Ground state of 18 particles with the Riesz repulsion 1/r² on a sphere under gravity

18 identical classical particles lie on the sphere ρ² + z² = 1, each with the energy U = (1 + z) (ρ is the distance from the z axis). Each of the 153 pairs adds v = 1/r², with r the straight-line distance. Enclose the lowest energy E₀ over all configurations.

Bounds are rounded outwards (lower ones down, upper ones up). Gaps come from the printed bounds.

The tangent in r² at r = 1.46 gives v ≥ 0.93826 − 0.22009r² (rounded outwards). All points lie in a ball of squared radius 1, so Σ_pairs r² ≤ 324, while U ≥ 0, and E₀ ≥ 72.2.

The best of 600 numerical descents (point group C4v), with its particles grouped by place on the meridian, and with distances and energies from the unrounded positions:
particles | ρ | z | azimuths φ (°) | nearest r | ΣU | Σv within
1 | 0 | 1 | – | 0.845 | 2.00 | 0
4 | 0.766 | 0.643 | 0 90 180 270 | 0.845 | 6.57 | 4.26
4 | 0.989 | 0.149 | 45 135 225 315 | 0.849 | 4.59 | 2.56
4 | 0.968 | −0.25 | 0 90 180 270 | 0.82 | 3.00 | 2.67
4 | 0.713 | −0.701 | 45 135 225 315 | 0.774 | 1.20 | 4.91
1 | 0 | −1 | – | 0.774 | 0 | 0
Pairs between rows add 90.24. The total, verified and rounded up, gives E₀ ≤ 122.00.

Let K(x, x′) = Σ_m K_m(s, s′) cos m(φ − φ′), s being the place on the meridian. If each K_m is a positive semidefinite form in a few functions of s, then Σ_ij K, with i = j included, is a sum of squares. Subtracting it and sharing the one-body terms among the pairs gives E₀ ≥ 153 min [v − 2K(x, x′) + W(x) + W(x′)] with W = [U − K(x, x)]/17. With functions adapted to the trial configuration above, a semidefinite program picks K at sampled positions, and the minimum is then bounded rigorously on small cells that cover all positions. Its dual, the relaxed optimum, is a pair distribution that no configuration need have. The table gives its (uncertified) particle count and mean z in zones cut midway between the rows above. Gaps are relative to 18a|v′(a)| = 52.0, with a = 0.832 the median nearest distance.
functions for m = 0, 1, … | relaxed optimum | lower bound | gap | seconds
5 2 1 | 0.47 at 0.98, 5.39 at 0.56, 2.72 at 0.17, 3.89 at −0.34, 5.15 at −0.72, 0.38 at −0.98 | 103.4 | 36% | 4.2
6 3 3 1 1 | 0.62 at 0.97, 4.41 at 0.62, 3.17 at 0.26, 4.55 at −0.3, 4.76 at −0.7, 0.49 at −0.99 | 114.06 | 15% | 4.4
8 5 4 4 3 1 1 | 0.5 at 0.99, 4.47 at 0.67, 4.05 at 0.16, 3.42 at −0.24, 4.8 at −0.69, 0.76 at −0.98 | 121.01 | 1.9% | 5.0
11 8 7 6 5 4 4 2 1 | 0.74 at 0.95, 4.01 at 0.67, 4.12 at 0.2, 4.3 at −0.28, 4.06 at −0.72, 0.77 at −0.96 | 121.50 | 0.96% | 6.2
13 12 10 9 8 7 7 6 5 4 2 1 1 | 0.65 at 0.96, 4.31 at 0.66, 3.9 at 0.18, 4.25 at −0.27, 4.2 at −0.72, 0.69 at −0.97 | 121.59 | 0.79% | 9.1

A harmonic costs nothing on a thin ring where its own sum vanishes. On the trial's first row of 4, the unrounded angles give Σ_ij cos m(φ − φ′) = 0, 0, 0, 16, 0, 0, 0, 16, 0, 0, 0, 16 for m = 1 to 12. Of the best kernel's gap of 0.41 (with shares from unrounded values), 35% is the trial's Σ_ij K, led by m = 0 (22%) and m = 4 (10%). Passing from sampled positions to whole cells loses 13%, and the rest is pairs above the minimum.

The number n of particles with z > cos(π/8) ≈ 0.924 is 1 in the trial and 0.56 in the best kernel's relaxed optimum. Adding up the table's zones by their means would give 0.65, but the cut runs through a zone. Once n is fixed, pairs with two, one or no particles there can have separate minima. For n = 1 a new kernel gives 17 × 0.79488 + 136 × 0.79471 ≥ 121.59. One more kernel is made for n = 0 and one for n = 2 to 18 together (27 s in all), and each n takes the best bound from any kernel, the earlier ones included:
n | E, at least
0 to 1 | 121.59
2 | 121.68
3 | 122.23
4 to 18 | 122.76
Bounds above 122.00 rule out all but n = 0 to 2 for a ground state. In all, 121.59 ≤ E₀ ≤ 122.00, a gap of 0.79% against the tangent's 96%.